Blume–Capel model on the spinel cation lattice, with J₁, J₂ and D

The infinite spinel cation lattice has sites (1,1,−3), (3,−1,−1) of type A and (0,0,0), (2,2,0), (2,0,2), (0,2,2) of type B, repeated with periods (4,4,0), (4,0,4) and (0,4,4), with metric R² = x² + y² + z². Each site has a spin S = 0 or ±1, and H = Σ J SᵢSⱼ + Σ D Sᵢ², counting each pair once, with couplings labelled by symmetry class.

class | R² | example | pairs per site
1 | 8 | (0,0,0) to (2,2,0), B–B | 2
2 | 11 | (−3,1,1) to (0,0,0), A–B | 4

Bound the ground-state energy per site, E₀, for (J₁, J₂, D) = (2, 1, 3), (8, 7, 10), (20, −19, 9) and (−5, −1, 5).

With spatial averages Q = ⟨S²⟩ and C = ⟨SᵢSⱼ⟩, the energy per site is E = 2J₁C₁ + 4J₂C₂ + (1/3)DQ_A + (2/3)DQ_B. An inequality that holds in every state of a small cluster can be averaged over all the cluster's symmetry images. That makes it a linear constraint on these moments in any configuration, periodic or not. Below, a, b, c, … are the values on a cluster's sites, in order, and brackets give the classes of their pairs. Each step adds a constraint that the last optimum violates, and minimizes E again. The steps were picked from a wider search, with the final certificate known.

For (2, 1, 3), E = Q_A + 2Q_B + 4C₁ + 4C₂. Term by term, E ≥ −8 at the moments (Q_A, Q_B, C₁, C₂) = (0, 0, −1, −1).
On the pair a (0,0,0), b (−3,1,1) [types BA; in class 2], a² + ab ≥ 0 in all 3² states, so L₁ = Q_B + C₂ ≥ 0. It was −1 at the last optimum; now linear programming gives E ≥ −6 at (0, 1, −1, −1).
On the sites of L₁, b² + ab ≥ 0 in all 3² states, so L₂ = Q_A + C₂ ≥ 0. It was −1; now E ≥ −5 at (1, 1, −1, −1).
On the triangle a (0,0,0), b (−3,1,1), c (0,2,2) [types BAB; ac in class 1; ab, bc in 2], a² + c² + ab + 2ac + bc ≥ 0 in all 3³ states, so L₃ = Q_B + C₁ + C₂ ≥ 0. It was −1; now E ≥ −2 at (0, 1, −1, 0).
On (0,0,0), (2,2,0), (2,0,2) [types BBB; all pairs in class 1], ab + ac + bc ≥ −1 in all 3³ states, so L₄ = 1 + 3C₁ ≥ 0. It was −2; now E ≥ −4/3 at (2/3, 1, −1/3, −2/3).
On the sites of L₃, a² + 2b² + c² + 3ab + 2ac + 3bc ≥ 0 in all 3³ states, so L₅ = Q_A + Q_B + C₁ + 3C₂ ≥ 0. It was −2/3; now E ≥ −2/3 at (0, 1/3, −1/3, 0).
On the sites of L₄, a² + b² + c² + 2ab + 2ac + 2bc ≥ 0 in all 3³ states, so L₆ = Q_B + 2C₁ ≥ 0. It was −1/3, but (2/3, 2/3, −1/3, −1/3) still reaches −2/3.
On the tetrahedron a (3,−1,−1), b (0,0,0), c (2,2,0), d (2,0,2) [types ABBB], add these lines, whose means follow the arrows:
  2a² → 2Q_A
  b² + c² + d² → 3Q_B
  2(bc + bd + cd) → 6C₁
  3(ab + ac + ad) → 9C₂
Over 3⁴ states the least sum is 0, so L₇ = 2Q_A + 3Q_B + 6C₁ + 9C₂ ≥ 0. It was −5/3; now E ≥ 0 at (0, 0, 0, 0).
The certificate is E = (2/3)L₆ + (4/9)L₇ + (1/9)Q_A, in which no term is negative. From above, a search of periodic cells suggests S = 0 everywhere. Per cell SᵢSⱼ sums to 0 over 12 and 0 over 24 pairs, which matches the optimum, so E₀ = 0.
Relative to the ordering energy (a uniformly random configuration’s energy minus this one’s), 2, the gap went 400%, 300%, 250%, 100%, 67%, 33%, 33%, 0, and dropping one constraint reopens it to 17% (L₆) or 33% (L₇). For general couplings the multipliers are (3J₁ − 4J₂)/3 on L₆, 4J₂/9 on L₇, (3D − 8J₂)/9 on Q_A and (2D − 3J₁)/3 on Q_B. Varying J₂ alone, the proof holds for 0 ≤ J₂ ≤ 9/8.

For (8, 7, 10), E = (10/3)Q_A + (20/3)Q_B + 16C₁ + 28C₂. With L₁ to L₇, E ≥ −58/9 at (1, 1, 1/3, −7/9).
On the sites of L₃, ab + ac + bc ≥ −1 in all 3³ states, so L₈ = 1 + C₁ + 2C₂ ≥ 0. It was −2/9; now E ≥ −50/9 at (1, 2/3, 1/3, −2/3).
On a (3,−1,−1), b (−1,3,−1), c (0,0,0), d (2,2,0), e (2,0,2), f (0,2,2), g (−1,−1,3) [types AABBBBA], add:
  4(a² + b² + g²) → 12Q_A
  4(d² + e² + f²) + 3c² → 15Q_B
  6(cd + ce + cf + de + df + ef) → 36C₁
  8(ad + ae + bd + bf + eg + fg) + 5(ac + bc + cg) → 63C₂
Over 3⁷ states the least sum is −6, so L₉ = 2 + 4Q_A + 5Q_B + 12C₁ + 21C₂ ≥ 0. It was −2/3; now E ≥ −14/3 at (1, 1/2, 1/6, −1/2).
The certificate is E + 14/3 = (4/3)L₉ + 2(1 − Q_A). Take S = 0 where x − y − z ≡ 4 mod 8; S = −1 for 3, 5; otherwise S = +1 (6-site cell). Per cell SᵢSⱼ sums to 6 over 12 and −18 over 24 pairs, and the moments are (1, 3/4, 1/2, −3/4), so E₀ = −14/3.
Relative to the ordering energy, 20/3 + 14/3 = 34/3, the gap went 16%, 7.8%, 0, and dropping one constraint reopens it to 7.8% (L₉). In this structure (0,0,0) and its periodic copies can each change at no cost, and no two share a term, so the residual entropy is at least (1/6) ln 2 per site.

For (20, −19, 9), E = 3Q_A + 6Q_B + 40C₁ − 76C₂. With L₁ to L₉, E ≥ −256/3 at (0, 2/3, −1/3, 1).
On the sites of L₁, b² − ab ≥ 0 in all 3² states, so L₁₀ = Q_A − C₂ ≥ 0. It was −1; now E ≥ −247/3 at (1, 2/3, −1/3, 1).
On the sites of L₃, −ab + ac − bc ≥ −1 in all 3³ states, so L₁₁ = 1 + C₁ − 2C₂ ≥ 0. It was −4/3; now E ≥ −73/2 at (1/2, 0, 0, 1/2).
On the sites of L₃, a² + c² − ab + 2ac − bc ≥ 0 in all 3³ states, so L₁₂ = Q_B + C₁ − C₂ ≥ 0. It was −1/2; now E ≥ −101/3 at (1/3, 2/3, −1/3, 1/3).
On the sites of L₃, a² + 2b² + c² − 3ab + 2ac − 3bc ≥ 0 in all 3³ states, so L₁₃ = Q_A + Q_B + C₁ − 3C₂ ≥ 0. It was −1/3; now E ≥ −98/3 at (2/3, 2/3, −1/3, 1/3).
On the sites of L₉, add:
  4(a² + b² + g²) → 12Q_A
  4(d² + e² + f²) + 3c² → 15Q_B
  6(cd + ce + cf + de + df + ef) → 36C₁
  −5(ac + bc + cg) − 8(ad + ae + bd + bf + eg + fg) → −63C₂
Over 3⁷ states the least sum is −6, so L₁₄ = 2 + 4Q_A + 5Q_B + 12C₁ − 21C₂ ≥ 0. It was −3; now E ≥ −89/3 at (1, 1, −1/3, 1/3).
The certificate is E + 89/3 = 24L₁₁ + (4/3)L₁₄ + (7/3)(1 − Q_A) + (2/3)(1 − Q_B). Take S = 0 where x − y + z ≡ 4 mod 8; otherwise S = +1 (6-site cell). Per cell SᵢSⱼ sums to 6 over 12 and 18 over 24 pairs, and the moments are (1, 3/4, 1/2, 3/4), so −89/3 ≤ E₀ ≤ −59/2. The gap, (2/3)·(1/4) = 1/6, comes from 1 − Q_B = 1/4. The search did not close it.
Relative to the ordering energy, 6 + 59/2 = 71/2, the gap went 157%, 149%, 20%, 12%, 8.9%, 0.47%, and dropping one constraint widens it to 9.5% (L₁₁) or 8.9% (L₁₄).

For (−5, −1, 5), E = (5/3)Q_A + (10/3)Q_B − 10C₁ − 4C₂. With L₁ to L₁₄, E ≥ −67/6 at (1/2, 0, 1, 1/2).
On (0,0,0), (2,2,0) [types BB; in class 1], the integer N = b−a has ⟨N⟩ = 0 and ⟨N²⟩ = 2Q_B − 2C₁, so N(N−1) ≥ 0 gives L₁₅ = Q_B − C₁ ≥ 0. It was −1; now E ≥ −9 at (1, 1, 1, 1).
The certificate is E + 9 = (5/3)L₁₀ + (10/3)L₁₅ + (20/3)(1 − C₁) + (7/3)(1 − C₂). Take S = +1 everywhere. Per cell SᵢSⱼ sums to 12 over 12 and 24 over 24 pairs, which matches the optimum, so E₀ = −9.
Relative to the ordering energy, 10/3 + 9 = 37/3, the gap went 18%, 0, and dropping one constraint reopens it to 2.7% (L₁₀) or 18% (L₁₅). For general couplings the multipliers are D/3 on L₁₀, 2D/3 on L₁₅, (−6J₁ − 2D)/3 on (1 − C₁) and (−12J₂ − D)/3 on (1 − C₂). Varying J₂ alone, the proof holds for J₂ ≤ −5/12.

The searches whose results were kept took 0.6 s.